Band bottom of a rhombohedral array of antidots with space group R3̄m

A particle in the infinite continuum has H = −∇²/(4π²) + V. The cell is spanned by two unit vectors 120° apart and a perpendicular one of length 3, with extra translations (2/3, 1/3, 1/3) and (1/3, 2/3, 2/3). With centres in fractional coordinates, V = 5 in balls of radius 0.25 centred at (0, 0, 7/30) and (0, 0, 23/30); and V = 0 elsewhere. Bound its least energy E₀.

Bounds are rounded outwards (lower ones down, upper ones up), and each term in a sum's upper bound is rounded up. Percentage widths come from the printed numbers.

The balls fill f = 6×(4π/3)×0.25³/(3×√3/2) ≈ 0.1511499 of the cell. So ⟨V⟩ ≈ 0.7557, its variance is σ² ≈ 3.2076, and 0 ≤ E₀ ≤ 0.756. Wave vectors are listed in the reciprocal basis, so exp(2πi G·r) is periodic for integers G = (h, j, l) with j + l − h divisible by 3, and |G|² = (4/3)[h² + hj + j² + (1/12)l²]. The ground state is periodic, and every wave but the constant has kinetic energy t = |G|² ≥ 1. Temple's bound is ⟨V⟩ − σ²/(1 − ⟨V⟩) ≥ −12.4, no better than min V. Capping all those t at 1 lowers H to 1 + V minus the projector on the constant. So E is a lower bound if 1 + V − E is positive, with harmonic mean at least 1. At E = 0.128 that mean is 1/(0.1511499/5.872 + 0.8488501/0.872) ≈ 1.0008.

The Fourier coefficients are V(G) = V f F S, where F = 3(sin x − x cos x)/x³ at x = 2π|G| × radius, and S is the mean of exp(−2πi G·r) over the centres. Let w sum |V(G)|² over a set of equivalent G, so that by Parseval the w total σ². Off the constant, H ≥ t, so by the Schur complement any E below 1 with Σ w/(t − E) ≤ ⟨V⟩ − E is a lower bound. Try E = −0.32, with F and w calculated from unrounded values:

G | count | t | x | F | S | w | w/(t + 0.32) ≤
(0, 0, 3) | 2 | 1 | 1.57 | 0.774 | −0.309 | 0.0654 | 0.0496
(1, 0, 1) | 6 | 13/9 | 1.89 | 0.686 | 0.105 | 0.0176 | 0.0100
(0, 1, 2) | 6 | 16/9 | 2.09 | 0.625 | −0.978 | 1.2798 | 0.6101
(1, 0, 4) | 6 | 28/9 | 2.77 | 0.415 | 0.914 | 0.4934 | 0.1439
(1, 1, 0) | 6 | 4 | 3.14 | 0.304 | 1 | 0.3166 | 0.0733
(0, 0, 6) | 2 | 4 | 3.14 | 0.304 | −0.809 | 0.0691 | 0.0160
(0, 1, 5) | 6 | 37/9 | 3.18 | 0.291 | 0.5 | 0.0728 | 0.0165
(1, 1, 3) | 12 | 5 | 3.51 | 0.202 | −0.309 | 0.0266 | 0.0050

The remaining 0.8663, or 27% of σ², has t ≥ 49/9 and adds at most 0.1503. The total, 1.0747, is under ⟨V⟩ − E ≥ 1.0757, so E₀ ≥ −0.32, which is worse than 0.128, and even than min V.

Now keep all waves below t = Λ, and write [g] for a function's matrix in them. Schur's bound subtracts ([V²] − [V]²)/(Λ − E) from [V]. Capping the kinetic energy at Λ replaces [V] by [1/(Λ + V − E)]⁻¹ − Λ + E, since a positive g is at least [1/g]⁻¹. Either way, E is a lower bound if t plus that matrix has no eigenvalue below E.

waves | Λ | Ritz (upper) | Schur | capped | width/(⟨V⟩ − E₀) | time
1 | 1 | 0.76 | −0.92 | 0.12 | 139% | 5 ms
15 | 28/9 | 0.342 | 0.106 | 0.245 | 21% | 7 ms
53 | 52/9 | 0.310 | 0.238 | 0.268 | 9.1% | 11 ms
139 | 12 | 0.304 | 0.280 | 0.284 | 4.4% | 39 ms
405 | 208/9 | 0.2981 | 0.2900 | 0.2911 | 1.5% | 0.3 s
1009 | 385/9 | 0.2965 | 0.2935 | 0.2937 | 0.61% | 3.2 s

So 0.2937 ≤ E₀ ≤ 0.2965. The table's percentages take ⟨V⟩ − E₀ as 0.4592. From 139 waves on, the width falls about as Λ^−1.5. The Ritz state has kinetic energy 0.18, and 2.4% of its weight in the balls, which fill 15%.

Second-order perturbation theory has Σw/t ≈ 0.0654 + 0.0122 + 0.7199 + 0.1586 + 0.0792 + 0.0173 + 0.0177 + 0.0053, plus at most 0.1592. Its energy, in [−0.480, −0.319], is provably too low.

At other strengths:

V scaled by | ⟨V⟩ | capped, one wave | E₀ from 405 waves
−1 | −0.756 | −4.181 | [−2.748, −2.717]
0.25 | 0.189 | 0.087 | [0.1359, 0.1369]
1 | 0.756 | 0.128 | [0.2911, 0.2981]
4 | 3.023 | 0.144 | [0.417, 0.450]